The monomer–dimer gas on a three-dimensional net with coordination 5 and 6

The infinite net has sites A, B, C and D in each cell (r₁,r₂,r₃). The bonds are A–A(1,0,0), A–B, A–C, A–D(1,0,−1), B–B(1,0,0), B–C(0,1,0), B–C(0,1,−1), B–D, C–C(1,0,0), C–D, D–D(1,0,0) and their translates, where a bare letter means cell 0. Dimers cover bonds, no two sharing a site, with activity z = 1. Bound the pressure p = lim (ln Z)/N per site.

Bounds are rounded outwards (lower ones down, upper ones up). Gaps and percentages come from the printed numbers.

By Heilmann–Lieb the matching polynomial's roots are real, with squares x ≤ 4(6 − 1) = 20. So p is the mean of g(x) = ½ ln(1 + x), whose derivatives alternate in sign. By Godsil, ⟨xᵏ⟩ counts closed walks of length 2k on the tree of self-avoiding paths.

From A or D, the paths of 1, 2, … steps number 5, 22, 102, 456, 2032, and the closed walks of 2, 4, … steps 5, 5² + 3×4 + 2×5 = 47, 5³ + 2×5×22 + 3×4² + 2×5² + 102 = 545, then 7047 and 97421.
From B or C, the paths of 1, 2, … steps number 6, 28, 126, 550, 2428, and the closed walks of 2, 4, … steps 6, 6² + 2×4 + 4×5 = 64, 6³ + 2×6×28 + 2×4² + 4×5² + 126 = 810, then 11144 and 161150.
With eight rings of 4 bonds per cell, the mean first departs from that on the tree of all non-reversing paths at k = 4: 18223/2 − 8×8/4 = 18191/2.

For k = 0, 1, …, the moments mₖ = ⟨xᵏ⟩ begin 1, 11/2, 111/2, 1355/2, 18191/2, 258571/2, 3817857/2, 57918879/2. The means of (20 − x)xᵏ begin 29/2, 109/2, 865/2, 8909/2, 105249/2, 1353563/2.

A Gauss, Radau or Lobatto rule replaces the spectrum by a few weighted nodes with the same moments up to order K, fixing none, one or both ends of x's range as nodes. The others are the roots of a polynomial that is orthogonal under the weight which vanishes at those ends. The rule integrates a Hermite interpolant of g, whose remainder has one sign, so rules with a node at 0 give lower bounds and the others upper bounds.
K = 1: Lobatto gives (29/40) g(0) + (11/40) g(20), so p ≥ 0.418.
   Gauss gives g(11/2), so p ≤ 0.936.
K = 2: Radau gives (101/222) g(0) + (121/222) g(111/11), so p ≥ 0.655.
   Radau gives (841/942) g(109/29) + (101/942) g(20) ≈ 0.6964 + 0.1632, so p ≤ 0.860.
K = 3: Lobatto gives 0.3816 g(0) + 0.5693 g(865/109) + (323/6575) g(20) ≈ 0 + 0.623 + 0.075, so p ≥ 0.698.
   Gauss, from the roots of 101x² − 1489x + 2584, gives 0.6745 g(2.009) + 0.3255 g(12.73) ≈ 0.372 + 0.426, so p ≤ 0.798.
K = 4: Radau, from the roots of 323x² − 6212x + 22897, gives 0.2908 g(0) + 0.4967 g(4.971) + 0.2125 g(14.26) ≈ 0 + 0.4438 + 0.2896, so p ≥ 0.733.
   Radau, from the roots of 3301x² − 41019x + 55714, gives 0.59995 g(1.5521) + 0.37609 g(10.874) + 0.023959 g(20) ≈ 0.2811 + 0.4653 + 0.0365, so p ≤ 0.783.
K = 5: Lobatto, from the roots of 27857x² − 470732x + 1458763, gives 0.2586 g(0) + 0.46824 g(4.0878) + 0.26105 g(12.810) + 0.012091 g(20) ≈ 0 + 0.38088 + 0.34268 + 0.01841, so p ≥ 0.741.
   Gauss, from the roots of 13315x³ − 316324x² + 1832081x − 1541376, gives 0.4857 g(1.010) + 0.3665 g(7.535) + 0.1478 g(15.21) ≈ 0.170 + 0.393 + 0.206, so p ≤ 0.769.

Gaps are relative to the last row's midpoint, p ≈ 0.757, and K = 9 is skipped.
K | p ≥ | p ≤ | gap/p
6 | 0.750 | 0.765 | 2.0%
7 | 0.7525 | 0.7604 | 1.0%
8 | 0.7548 | 0.7593 | 0.59%
10 | 0.7562 | 0.7577 | 0.20%
11 | 0.75643 | 0.75724 | 0.11%
These rules and 11 exact moments took 1 s. The Mayer series begins 11/4 − 111/8 + 1355/12 − 18191/16 ≈ −1035, with growing terms. At K = 8, knowing only x ≤ 40 gives p ≤ 0.7599, and having no ceiling p ≤ 0.7604, which multiply the gap by 1.1 and 1.2.

The covered share of the sites is ρ = ⟨zx/(1 + zx)⟩. Its derivatives in x alternate too, and the rules without the top node are Padé approximants. These are the first few.
ρ ≤ 11z/(2 + 11z) ≤ 0.8462
ρ ≥ 121z/(22 + 222z) ≥ 0.4959
ρ ≤ (1111z + 5168z²)/(202 + 2978z + 5168z²) ≤ 0.7522
ρ ≥ (3553z + 32479z²)/(646 + 12424z + 45794z²) ≥ 0.6121
ρ ≤ (146465z + 2001599z² + 3082752z³)/(26630 + 632648z + 3664162z² + 3082752z³) ≤ 0.7063
K = 11 gives 0.6708 ≤ ρ ≤ 0.6754. The Bethe approximation, which ignores rings, gives p ≈ 0.75599, and that lies 0.058% of p below the lower bound.